CH₃ torsion in pentanenitrile: the A–E splitting

The CH₃ group of pentanenitrile (SMILES CCCCC#N), with the dihedrals C–C–C–C near 180° and C–C–C–C near 180°, turns about its C–C bond. In cm⁻¹, on 2π-periodic functions,

H = −5.65 d²/dφ² + V, V = 1073(1 − cos 3φ)/2 + 2(1 − cos 6φ)/2.

V was fitted to MP2/def2-TZVP energies along a relaxed scan, and F = 5.65 comes from the reduced moment of inertia; the rounded numbers define H.

H mixes the waves exp(imφ) only within a class of m modulo 3. Let E_A and E_E be the lowest levels for m ≡ 0 and m ≡ 1, and bound δ = E_E − E_A. All claims are about this model, not about experiment.

Bounds, including derived ones, are rounded outwards (lower ones down, upper ones up). Widths, ratios and the difference of two Ritz values come from the printed numbers.

With c = cos 3φ, V = 538.5 − 536.5c − 2c² ≥ 0. The positive function exp(bc) has local energy Hψ/ψ = V + 50.85(bc − b²(1 − c²)). At b = 2.18 that is 296.8405 − 425.647c + 239.6595c², least at c = 0.888, so by Barta's inequality both levels are at least 107.84.

In plane waves the diagonal is 5.65m² + 537.5, and m is coupled to m ± 3 by −268.25 and to m ± 6 by −0.5. For E_E keep the 5 waves m = −5, −2, 1, 4, 7, whose diagonal entries are 678.75, 560.1, 543.15, 627.9, 814.35. The lowest eigenvector of this block is about (0.272, 0.559, 0.634, 0.428, 0.167), and gives E_E ≤ 125.2.

Since V ≥ 0 and E_E ≤ 125.2, on the omitted waves H − E_E is at least the diagonal matrix 5.65m² − 125.2, which is 236.4 at m = −8, 439.8 at m = 10, 558.45 at m = −11 and 829.65 at m = 13, and larger beyond. Eliminating them (a Schur complement) therefore takes at most Σₘ H_am H_mb/(5.65m² − 125.2) from the block, as a matrix in a and b. The corners lose 268.25²/236.4 + 0.5²/558.45 = 304.39 at m = −5 and 268.25²/439.8 + 0.5²/829.65 = 163.62 at m = 7; the off-diagonal entries beside them lose 0.567 and 0.305, and the diagonal loses 0.00106 at m = −2 and 0.000568 at m = 4. With 75.7 subtracted from its diagonal, the lowered block has the positive pivots 298.7, 242.4, 169.6, 126.3, 0.52. So E_E ≥ 75.7.

Keeping more waves of least |m| in each class gives (fewer than 3 do not bound δ, and are left out):

waves | E_A | E_E | δ | width/final δ | time
3 | [−2900, 183] | ≤ 186.9 | no bound | – | 5 ms
5 | [94.6, 123.4] | [75.7, 125.2] | [−48, 31] | 3400000 | 20 ms
7 | [113.2, 114.7] | [112.8, 115.0] | [−1.9, 1.8] | 160000 | 30 ms
9 | [113.875, 113.916] | [113.862, 113.937] | [−0.06, 0.07] | 5500 | 50 ms
11 | [113.88782, 113.88857] | [113.8876, 113.8892] | [−0.0010, 0.0014] | 100 | 80 ms
13 | [113.8879996, 113.8880077] | [113.888020, 113.888041] | [1.2×10⁻⁵, 4.2×10⁻⁵] | 1.3 | 90 ms
15 | [113.888001087, 113.888001142] | [113.88802458, 113.88802475] | [2.343×10⁻⁵, 2.367×10⁻⁵] | 0.010 | 100 ms
17 | [113.88800109535, 113.88800109560] | [113.88802461293, 113.88802461372] | [2.35173×10⁻⁵, 2.35184×10⁻⁵] | 4.7×10⁻⁵ | 100 ms

With 3 waves the omitted floor, 141.25 at |m| = 5, is not above the rounded upper bound 186.9, so E_E has no Schur bound. Barta's bound misses E_A by 6.0, or 260000 times δ, and the Schur bound overtakes it with 7 waves. The two levels' brackets separate with 13 waves. The difference of two Ritz values is no bound: with 11 waves it is 0.00063. For pentanenitrile the splitting is 705.03 to 705.07 kHz, 4.16×10⁻⁶ of the free rotor's value 5.65 cm⁻¹.

Changing one thing at a time:

change | waves | E_A | δ | lower end/2.35173×10⁻⁵
CD₃ (F = 2.99) | 23 | [83.525, 83.526] | [2.067×10⁻⁸, 2.068×10⁻⁸] | 0.000879
CT₃ (F = 2.1) | 27 | [70.241, 70.242] | [1.436×10⁻¹⁰, 1.437×10⁻¹⁰] | 6.11×10⁻⁶
cos 6φ term dropped | 17 | [113.51, 113.52] | [2.38669×10⁻⁵, 2.38679×10⁻⁵] | 1.01
coefficient 1073 lowered to 910 | 17 | [104.66, 104.67] | [8.841×10⁻⁵, 8.842×10⁻⁵] | 3.76
coefficient 1073 raised to 1200 | 19 | [120.59, 120.60] | [8.917×10⁻⁶, 8.918×10⁻⁶] | 0.379

Without the term in cos 6φ H is Mathieu's operator with q = 1073/50.85 ≈ 21.1013. The deep-well formula 305.1·√(2/π)·q^(3/4)·exp(−4√q) gives 2.510×10⁻⁵, which is 1.05 times the certified 2.38669×10⁻⁵.

Gaps and ratios use the printed bounds unless stated. Intermediate decimals and uncertified values are each rounded from full precision. The final splitting is the row with 17 waves.